Testing a bound from the variance for a sextic-plus-octic potential in two dimensions

(a) A particle in two dimensions has H = −∇² + V with V = 2r⁸ − r⁶/4 (ħ²/2m = 1). E₀ is its lowest energy. The ground state has no node, so work among radial states. Here ∇²ψ = ψ″ + ψ′/r, with weight r. The state ψ = φ = e^(−2r²) has mean energy η and variance σ². Let C = η − σ²/16, which is Temple's formula with the gap above φ in the harmonic problem whose lowest state is φ. Prove or refute the claim E₀ ≥ C.
(b) A particle in two dimensions has H = −∇² + V with V = 2r⁸ − 4r⁶ (ħ²/2m = 1). The state ψ = φ = e^(−3r²/2) has mean energy η and variance σ². Let C = η − σ²/12, which is Temple's formula with the gap above φ in the harmonic problem whose lowest state is φ. The rest is as in (a).

Bounds are rounded outwards (lower ones down, upper ones up), energy variances are rounded up, and in the proof C is rounded towards E₀. Percentages come from the rounded numbers as printed.

(a) For ψ = φ = e^(−2r²), (H − 8)ψ = (2r⁸ − r⁶/4 − 16r²)φ. Averaging over the normalized φ², ⟨rⁿ⁺²⟩/⟨rⁿ⟩ = (n + 2)/8, so ⟨r²⟩ = 1/4, ⟨r⁴⟩ = 1/8, ⟨r⁶⟩ = 3/32, ⟨r⁸⟩ = 3/32, ⟨r¹⁰⟩ = 15/128, ⟨r¹²⟩ = 45/256, ⟨r¹⁴⟩ = 315/1024 and ⟨r¹⁶⟩ = 315/512. Then
  (ψ, (H − 8)ψ) = ⟨2r⁸ − r⁶/4 − 16r²⟩ = 3/16 − 3/128 − 4 = −491/128
  ‖(H − 8)ψ‖² = ⟨4r¹⁶ − r¹⁴ + r¹²/16 − 64r¹⁰ + 8r⁸ + 256r⁴⟩ = 315/128 − 315/1024 + 45/4096 − 15/2 + 3/4 + 32 = 112289/4096
so η = 8 − 491/128 = 533/128 and σ² = 112289/4096 − (491/128)² < 12.7. Exactly, σ² = 208075/16384, so C = 533/128 − (208075/16384)/16 > 3.370. Temple's inequality would need a proof that the rest of the spectrum in this sector lies above 533/128 + 16 = 2581/128.

Take ψ = (1 + 4r²/3)φ with φ = e^(−2r²), so that ψ′/φ = −16r³/3 − 4r/3. Averaging over the normalized φ², ⟨rⁿ⁺²⟩/⟨rⁿ⟩ = (n + 2)/8, so ⟨r²⟩ = 1/4, ⟨r⁴⟩ = 1/8, ⟨r⁶⟩ = 3/32, ⟨r⁸⟩ = 3/32, ⟨r¹⁰⟩ = 15/128 and ⟨r¹²⟩ = 45/256. Then
  norm = ⟨16r⁴/9 + 8r²/3 + 1⟩ = 2/9 + 2/3 + 1 = 17/9
  kinetic = ⟨256r⁶/9 + 128r⁴/9 + 16r²/9⟩ = 8/3 + 16/9 + 4/9 = 44/9
  potential = ⟨32r¹²/9 + 44r¹⁰/9 + 4r⁸/3 − r⁶/4⟩ = 5/8 + 55/96 + 1/8 − 3/128 = 499/384
and E₀ ≤ (44/9 + 499/384)/(17/9) = 7129/2176 < 3.277. That is less than C, so the claim is false.

A valid lower bound. For real W(r), integrating ‖ψ′ + Wψ‖² by parts gives H = A†A + U, with A = d/dr + W and U = V + div W − W², where div W = W′ + W/r (it is enough to treat ψ that vanish near r = 0). As A†A ≥ 0, E₀ ≥ inf U, and a number lies under U if the difference can be written with no negative term. With W = ar, U = 2r⁸ − r⁶/4 − a²r² + 2a, and inf U is largest near a = 1.47. For W = r,
  div W = 2 and W² = r²
  U = 2r⁸ − r⁶/4 − r² + 2
  U − 3/2 = 2r⁸ − r⁶/4 − r² + 1/2 = (r² − 1/2)²(2r⁴ + 7r²/4 + 37/32) + (3/32)(r² − 3/2)² ≥ 0
so E₀ ≥ 3/2 = 1.5.

So 1.500 ≤ E₀ ≤ 3.277, a gap of 56% of the zero-point energy (3.18). Numerically (uncertified) E₀ ≈ 3.1771. On the same scale the lower bound misses it by 53%, and the upper by 3.1%. C ≈ 3.3703 lies above the numerical E₀ by 6.1% of that scale. The next level in this sector is near 15.5, against η ≈ 4.16.

(b) For ψ = φ = e^(−3r²/2), (H − 6)ψ = (2r⁸ − 4r⁶ − 9r²)φ. Averaging over the normalized φ², ⟨rⁿ⁺²⟩/⟨rⁿ⟩ = (n + 2)/6, so ⟨r²⟩ = 1/3, ⟨r⁴⟩ = 2/9, ⟨r⁶⟩ = 2/9, ⟨r⁸⟩ = 8/27, ⟨r¹⁰⟩ = 40/81, ⟨r¹²⟩ = 80/81, ⟨r¹⁴⟩ = 560/243 and ⟨r¹⁶⟩ = 4480/729. Then
  (ψ, (H − 6)ψ) = ⟨2r⁸ − 4r⁶ − 9r²⟩ = 16/27 − 8/9 − 3 = −89/27
  ‖(H − 6)ψ‖² = ⟨4r¹⁶ − 16r¹⁴ + 16r¹² − 36r¹⁰ + 72r⁸ + 81r⁴⟩ = 17920/729 − 8960/243 + 1280/81 − 160/9 + 64/3 + 18 = 18274/729
so η = 6 − 89/27 = 73/27 and σ² = 18274/729 − (89/27)² = 3451/243. So C = 73/27 − (3451/243)/12 = 4433/2916 > 1.520. Temple's inequality would need a proof that the rest of the spectrum in this sector lies above 73/27 + 12 = 397/27.

Take ψ = (1 + 2r²)φ with φ = e^(−3r²/2), so that ψ′/φ = r − 6r³. Averaging over the normalized φ², ⟨rⁿ⁺²⟩/⟨rⁿ⟩ = (n + 2)/6, so ⟨r²⟩ = 1/3, ⟨r⁴⟩ = 2/9, ⟨r⁶⟩ = 2/9, ⟨r⁸⟩ = 8/27, ⟨r¹⁰⟩ = 40/81 and ⟨r¹²⟩ = 80/81. Then
  norm = ⟨4r⁴ + 4r² + 1⟩ = 8/9 + 4/3 + 1 = 29/9
  kinetic = ⟨36r⁶ − 12r⁴ + r²⟩ = 8 − 8/3 + 1/3 = 17/3
  potential = ⟨8r¹² − 8r¹⁰ − 14r⁸ − 4r⁶⟩ = 640/81 − 320/81 − 112/27 − 8/9 = −88/81
and E₀ ≤ (17/3 − 88/81)/(29/9) = 371/261 < 1.422. That is less than C, so the claim is false.

A valid lower bound. With W = ar⁴, U = (2 − a²)r⁸ − 4r⁶ + 5ar³, and inf U is largest near a = 0.526. For W = 2r⁴/3,
  div W = 10r³/3 and W² = 4r⁸/9
  U = 14r⁸/9 − 4r⁶ + 10r³/3
  U = r³(r − 5/4)²(14r³/9 + 35r²/9 + 79r/24 + 32/15) + 7r⁵/360 + 73r⁴/384 ≥ 0
so E₀ ≥ 0.

So 0.000 ≤ E₀ ≤ 1.422, a gap of 33% of the zero-point energy (4.36). Numerically (uncertified) E₀ ≈ 0.9849. On the same scale the lower bound misses it by 23%, and the upper by 10%. C ≈ 1.5202 lies above the numerical E₀ by 12% of that scale. The next level in this sector is near 9.18, against η ≈ 2.70.